Bose–Hubbard model on the rectangular lattice at fixed chemical potential: moment bootstrap

Each site of the infinite rectangular lattice holds any number of bosons, n = b†b. A site has 2 horizontal bonds and 2 vertical bonds.
H = −Σ_horizontal (b_i†b_j + h.c.) − ¼ Σ_vertical (b_i†b_j + h.c.) + 5 Σ n_i(n_i − 1) − 4 Σ n_i.
Bound e, the lowest energy per site over all particle numbers.

Bounds and proved ranges are rounded outwards (lower ends down, upper ends up). Gaps come from the rounded bounds.

For a first lower bound, dropping (b_i − b_j)†(b_i − b_j) ≥ 0 from every bond leaves 5n(n − 1) − (13/2)n on each site. For n = 0, 1, 2, … this convex function starts 0, −13/2, −3, 21/2, so e ≥ −13/2.

Trial states give the upper bounds −4.209 from a mean-field product with ⟨n⟩ = 1.02 and |⟨b⟩| = 0.68; −4.343 from a product of clusters of 4 sites. A pair gas starts from n = 1 everywhere, with energy −4. Exciting a bond to the normalized first-order correction to its two sites costs Δ = 10, with matrix element τ = 2 and 1/2 on horizontal and vertical bonds. Let ψ be the square root of a distribution that excites disjoint bonds with weight y² each, y = 0.18 and 0.044. As ψ ≥ 0 and no off-diagonal element of H is positive, other hops can be dropped, and a bond that is excited with probability w adds at most w(Δ − 2τ/y). The monomer–dimer recursion gives w ≥ 0.02936 and 0.001705. With 1 and 1 bonds per site that adds at most −0.380, so e ≤ −4.380.

The bootstrap works with the moments of a large periodic lattice's ground state, which stays a ground state when averaged over the space group, complex conjugation and the global phase. Let 1 be a neighbour of site 0 across a horizontal bond and 2 be a neighbour across a vertical bond, and average over the choices. Then
e = −4⟨n⟩ + 5⟨b†²b²⟩ − 2⟨b₀†b₁⟩ − ½⟨b₀†b₂⟩.
Minimizing this under constraints that the ground state obeys gives a lower bound. For any operators O, the matrix ⟨O†O′⟩ is positive (positivity), and ⟨[H, O]⟩ = 0 (stationarity). As no O can lower the energy, the matrix G(O, O′) = ½⟨O†[H, O′] + O′†[H, O]⟩ is positive too (stability). For example,
G(b, b) = 4⟨n⟩ − 10⟨b†²b²⟩ + 2⟨b₀†b₁⟩ + ½⟨b₀†b₂⟩
G(b†, b†) = −4 + 16⟨n⟩ + 10⟨b†²b²⟩ − 2⟨b₀†b₁⟩ − ½⟨b₀†b₂⟩
G(n, n) = 2⟨b₀†b₁⟩ + ½⟨b₀†b₂⟩
G(b², b²) = −2⟨b†²b²⟩ − 20⟨b†³b³⟩ + 4⟨b₀†²b₀b₁⟩ + ⟨b₀†²b₀b₂⟩
G(b†b², b†b²) = −6⟨b†²b²⟩ − 26⟨b†³b³⟩ − 10⟨b†⁴b⁴⟩ + 4⟨b₀†²b₀b₁⟩ + ⟨b₀†²b₀b₂⟩ + 2⟨b₀†³b₀²b₁⟩ + ½⟨b₀†³b₀²b₂⟩
G(b†², b†²) = 4 + 128⟨n⟩ + 122⟨b†²b²⟩ + 20⟨b†³b³⟩ − 8⟨b₀†b₁⟩ − 2⟨b₀†b₂⟩ − 4⟨b₀†²b₀b₁⟩ − ⟨b₀†²b₀b₂⟩
G(b, b†b²) = −6⟨b†²b²⟩ − 10⟨b†³b³⟩ + 2⟨b₀†²b₀b₁⟩ + ½⟨b₀†²b₀b₂⟩

The first rung is positivity for the operators 1, b₀², b₀³, and b, b† and n on site 0 and its 4 neighbours. Later rungs add stationarity and stability, which grow with the moments in use, and these groups of operators with their adjoints (not counting any that the first rung has):
hops (8 operators): b_i†b_j, n_j on bonds at site 0
far (40 operators): b within three steps
two-step (28 operators): b_i†b_k for two-step paths that contain site 0
cubics (42 operators): b_i, n_i b_i, n_i b_j, b_i†b_j² on the hops' bonds
pairs (17 operators): b_i², b_i b_j there
quartics (25 operators): b_i†²b_i², b_i†²b_i b_j, n_i n_j there
integers: ⟨O†(n₀ − m)(n₀ − m − 1)O′⟩ is positive, for m = 0…3 and O of degree 2 or less
Each dual certificate is checked in interval arithmetic. Its residual is controlled by a priori bounds ⟨b†ᵏbᵏ⟩ ≤ 1.7, 1.1, 0.43, 0.27, … for k = 1, 2, …, which follow from G(bᵏ, bᵏ) ≥ 0.

Each row keeps the earlier constraints. Where there was a choice, the first column shows the gap that each candidate would leave, and the best was taken. Gaps to −4.380 are relative to the size of the best trial state's retained hopping energy, which is 0.691.
gap if added | added | moments | largest matrix | e ≥ | gap | seconds (other candidates excluded)
– | first rung | 13 | 6 | −6.613 | 323% | 0.02
– | stationarity and stability | 22 | 6 | −6.613 | 323% | 0.03
hops 64%, far 323%, two-step 200%, cubics 75%, pairs 323%, quartics 255%, integers 307% | hops | 98 | 14 | −4.822 | 64% | 0.06
far 64%, two-step 49%, cubics 49%, pairs 57%, quartics 41%, integers 64% | quartics | 229 | 39 | −4.664 | 41% | 0.2
far 41%, two-step 32%, cubics 36%, pairs 41%, integers 39% | two-step | 480 | 67 | −4.603 | 32% | 0.7
far 32%, cubics 27%, pairs 31%, integers 30% | cubics | 720 | 67 | −4.566 | 27% | 2
far 21%, pairs 27%, integers 26% | far | 1118 | 67 | −4.523 | 21% | 4
pairs 20%, integers 20% | integers | 1138 | 67 | −4.520 | 20% | 6
– | pairs | 1138 | 67 | −4.520 | 20% | 6
The last rung has 130 stationarity equations. Its gap is 51% without stability, 39%* without quartics, 29% without hops, 29% without cubics, 26% without far, 25% without two-step, 21% without stationarity and still 20% without integers or without pairs. An asterisk means that the solver stalled short of the optimum, and the entry is the best that was certified with those constraints or some of them.

Some optimal moments of the first and last rungs follow. They are uncertified, and quantities at an optimum use their unrounded values. Extremizing a moment on the last rung, with the energy held below the best trial state's, proves a range for it. A dash marks a first-rung moment that isn't in e, or a range that wasn't calculated.
moment | first rung | last rung | proved range
⟨n⟩ | 1.15 | 1.02 | 0.93 to 1.10
⟨b†²b²⟩ | 0.17 | 0.17 | 0.05 to 0.30
⟨b₀†b₁⟩ | 1.15 | 0.54 | 0.31 to 0.66
⟨b₀†b₂⟩ | 1.150 | 0.379 | –
⟨n₀n₁⟩ | – | 1.000 | –
⟨b†³b³⟩ | – | 0.005 | –
At the last optimum, G(b, b†b²)² ≤ G(b, b) G(b†b², b†b²) reads 0.299² ≤ 3.68 × 0.414. The bounds leave open whether the density is exactly 1. In all, −4.520 ≤ e ≤ −4.380. Fitted to the last rung's moments, the operator A ≈ b₀ + 4.22n₀b₀ − 0.93 Σ_horizontal b_j − 0.28 Σ_vertical b_j + 0.015n₀ Σ_horizontal b_j + 0.042n₀ Σ_vertical b_j − 0.67 Σ_horizontal n_j b_j − 0.22 Σ_vertical n_j b_j has ⟨A†A⟩ = 0.014 before rounding, against 1.0 for its first term alone, so its square is a nearly tight constraint.

With stationarity, stability, hops, quartics and two-step added, at other chemical potentials:
coefficient of Σ n | e ≥ | trial state's e | ⟨n⟩
1 | −0.45 | −0.34 | 0.26 to 0.65
−3/2 | −2.25 | −1.97 | 0.61 to 1.02
−13/2 | −7.35 | −7.09 | 0.99 to 1.45
−9 | −10.85 | −10.51 | 1.26 to 1.76